Ternary alloy on the NbO net: how to share the energy among clusters

The infinite NbO net consists of the integer points (x, y, z) with one or two odd coordinates, with metric R² = x² + y² + z². Each site holds an atom X, Y or Z. An X or Y has the energy −μ, and a pair of them has V, labelled by its symmetry class and species. Z has no energy.

class | R² | example | pairs per site
1 | 1 | (1,0,0) to (1,1,0) | 2
2 | 2 | (1,0,0) to (0,1,0) | 4

Bound the ground-state energy per site, E₀, for (V₁_XX, V₁_YY, V₁_XY, V₂_XX, V₂_YY, V₂_XY, μ_X, μ_Y) = (4, −3, 1, 1, 2, −1, 3, 2), (5, 3, 2, 2, 1, −2, 1, 2) and (6, 3, −1, 2, 2, −1, 13, 5).

With θ and P the fractions of sites and of ordered pairs that hold those species, the energy per site is E = 2V₁_XX P₁_XX + 2V₁_YY P₁_YY + 4V₁_XY P₁_XY + 4V₂_XX P₂_XX + 4V₂_YY P₂_YY + 8V₂_XY P₂_XY − μ_X θ_X − μ_Y θ_Y. If a cluster's energy ε averages to E over its symmetry images, then E₀ ≥ min ε. Equal shares divide each coefficient by the number of such terms in the cluster. Optimized shares, from a linear program, move weight between terms that are congruent under the lattice's symmetries. Consistent marginals also allow differences of congruent products that are not in H, which average to zero too. Every bound is checked exactly on all states. The clusters need not be nested, and a site's letter also stands for its value.

sites | cluster | terms in θ_X, θ_Y, P₁_XX, P₁_YY, P₁_XY, P₂_XX, P₂_YY, P₂_XY | states up to symmetry
3 | a (1,0,0), b (0,1,0), c (1,1,0) | 3, 3, 2, 2, 4, 1, 1, 2 | 18
6 | a (1,0,0), b (0,1,0), c (1,1,0), d (0,0,1), e (1,0,1), f (0,1,1) | 6, 6, 6, 6, 12, 6, 6, 12 | 92
7 | a (0,0,−1), b (0,−1,0), c (−1,0,0), d (1,0,0), e (0,1,0), f (1,1,0), g (0,0,1) | 7, 7, 2, 2, 4, 12, 12, 24 | 810

The 3-site cluster can be checked by hand. The table below lists its states up to symmetry, with their sums of the terms in θ_X, θ_Y, P₁_XX, P₁_YY, P₁_XY, P₂_XX, P₂_YY, P₂_XY, and their energies.
For (4, −3, 1, 1, 2, −1, 3, 2), equal shares for (θ_X, θ_Y, P₁_XX, P₁_YY, P₁_XY, P₂_XX, P₂_YY, P₂_XY) are (−1, −2/3, 4, −3, 1, 4, 8, −4), which gives ε₁ ≥ −25/3. Adding −(4/3)cˣ + (2/3)(aˣ + bˣ) + (8/3)(aˣcʸ + bˣcʸ) − (8/3)(aʸcˣ + bʸcˣ) (aˣ is 1 if a holds X, and otherwise 0), which averages to 0, gives ε₁′ ≥ −5.
For (5, 3, 2, 2, 1, −2, 1, 2), equal shares are (−1/3, −2/3, 5, 3, 2, 8, 4, −8), which gives ε₂ ≥ −9. Adding −(53/12)cˣ + (53/24)(aˣ + bˣ) − (49/12)cʸ + (49/24)(aʸ + bʸ), which averages to 0, gives ε₂′ ≥ −19/4.
For (6, 3, −1, 2, 2, −1, 13, 5), equal shares are (−13/3, −5/3, 6, 3, −1, 8, 8, −4), which gives ε₃ ≥ −10. Adding −(2/3)cˣ + (1/3)(aˣ + bˣ) − (1/3)cʸ + (1/6)(aʸ + bʸ), which averages to 0, gives ε₃′ ≥ −19/2.

abc | sums of its terms | 3ε₁ | 3ε₁′ | 3ε₂ | 8ε₂′ | 3ε₃ | 2ε₃′
ZZZ | 0, 0, 0, 0, 0, 0, 0, 0 | 0 | 0 | 0 | 0 | 0 | 0
ZZX | 1, 0, 0, 0, 0, 0, 0, 0 | −3 | −7 | −1 | −38 | −13 | −10
ZZY | 0, 1, 0, 0, 0, 0, 0, 0 | −2 | −2 | −2 | −38 | −5 | −4
ZXZ | 1, 0, 0, 0, 0, 0, 0, 0 | −3 | −1 | −1 | 15 | −13 | −8
ZXX | 2, 0, 1, 0, 0, 0, 0, 0 | 6 | 4 | 13 | 17 | −8 | −6
ZXY | 1, 1, 0, 0, 1, 0, 0, 0 | −2 | 8 | 3 | −7 | −21 | −14
ZYZ | 0, 1, 0, 0, 0, 0, 0, 0 | −2 | −2 | −2 | 11 | −5 | −3
ZYX | 1, 1, 0, 0, 1, 0, 0, 0 | −2 | −14 | 3 | −11 | −21 | −15
ZYY | 0, 2, 0, 1, 0, 0, 0, 0 | −13 | −13 | 5 | −3 | −1 | −1
XXZ | 2, 0, 0, 0, 0, 1, 0, 0 | 6 | 10 | 22 | 94 | −2 | 0
XXX | 3, 0, 2, 0, 0, 1, 0, 0 | 27 | 27 | 51 | 136 | 21 | 14
XXY | 2, 1, 0, 0, 2, 1, 0, 0 | 10 | 30 | 32 | 88 | −13 | −8
XYZ | 1, 1, 0, 0, 0, 0, 0, 1 | −17 | −15 | −27 | −38 | −30 | −19
XYX | 2, 1, 1, 0, 1, 0, 0, 1 | −5 | −15 | −7 | −20 | −28 | −19
XYY | 1, 2, 0, 1, 1, 0, 0, 1 | −25 | −15 | −14 | −36 | −29 | −19
YYZ | 0, 2, 0, 0, 0, 0, 1, 0 | 20 | 20 | 8 | 54 | 14 | 10
YYX | 1, 2, 0, 0, 2, 0, 1, 0 | 23 | 3 | 19 | 48 | −5 | −4
YYY | 0, 3, 0, 2, 0, 0, 1, 0 | 0 | 0 | 24 | 64 | 27 | 18

For (4, −3, 1, 1, 2, −1, 3, 2), take species X at (0,0,1); species Z at (1,0,1), (0,1,1); otherwise species Y, with periods (2,0,0), (0,2,0), (0,0,2) (6-site cell). Its moments (θ_X, θ_Y, P₁_XX, P₁_YY, P₁_XY, P₂_XX, P₂_YY, P₂_XY) are (1/6, 1/2, 0, 1/3, 0, 0, 1/6, 1/6), so E₀ ≤ −7/2. The table gives a lowest state of each cluster under equal shares, and its lower bounds. Gaps, in brackets, are relative to the ordering energy (a uniformly random configuration’s energy minus this one’s), −5/9 + 7/2 = 53/18. Consistent marginals gain nothing over optimized shares on these clusters. An entry “same” repeats the bound to its left.

sites | lowest state | equal | optimized
3 | XYY | −25/3 (164%) | −5 (51%)
6 | ZZXYYY | −7/2 | same
7 | XXYYYYX | −191/21 (190%) | −7/2

So E₀ = −7/2. On 3 sites equal shares pick XYY, which, averaged over the cluster's symmetries, gives ⟨aʸcˣ⟩ = 0 but ⟨aˣcʸ⟩ = 1/2, although these are congruent.

For (5, 3, 2, 2, 1, −2, 1, 2), take species X at (0,1,0); species Y at (1,0,0), (0,0,1); otherwise species Z, with periods (2,0,0), (0,2,0), (0,0,2) (6-site cell). Its moments are (1/6, 1/3, 0, 0, 0, 0, 1/6, 1/6), so E₀ ≤ −17/6. Gaps, in brackets, are relative to the ordering energy, 11/9 + 17/6 = 73/18. Consistent marginals gain nothing over optimized shares on these clusters.

sites | lowest state | equal | optimized
3 | XYZ | −9 (152%) | −19/4 (47%)
6 | ZZXZYY | −17/6 | same
7 | XYYYYZX | −38/7 (64%) | −17/6

So E₀ = −17/6. On 3 sites equal shares pick XYZ, which gives ⟨aˣ⟩ = 1/2 but ⟨cˣ⟩ = 0.

For (6, 3, −1, 2, 2, −1, 13, 5), take species Y at (0,1,0); species X at (1,0,0); otherwise species Z, with periods (1,1,1), (1,−1,1), (−1,1,1) (3-site cell). Its moments are (1/3, 1/3, 0, 0, 1/6, 0, 0, 1/6), so E₀ ≤ −8. Gaps, in brackets, are relative to the ordering energy, −32/9 + 8 = 40/9. Consistent marginals gain nothing over optimized shares on these clusters.

sites | lowest state | equal | optimized
3 | XYZ | −10 (45%) | −19/2 (34%)
6 | ZXYYXZ | −8 | same
7 | XXYYYXX | −81/7 (80%) | −8

So E₀ = −8.

The linear programs for the two largest clusters took 0.04 s on 6 sites and 0.4 s on 7 sites.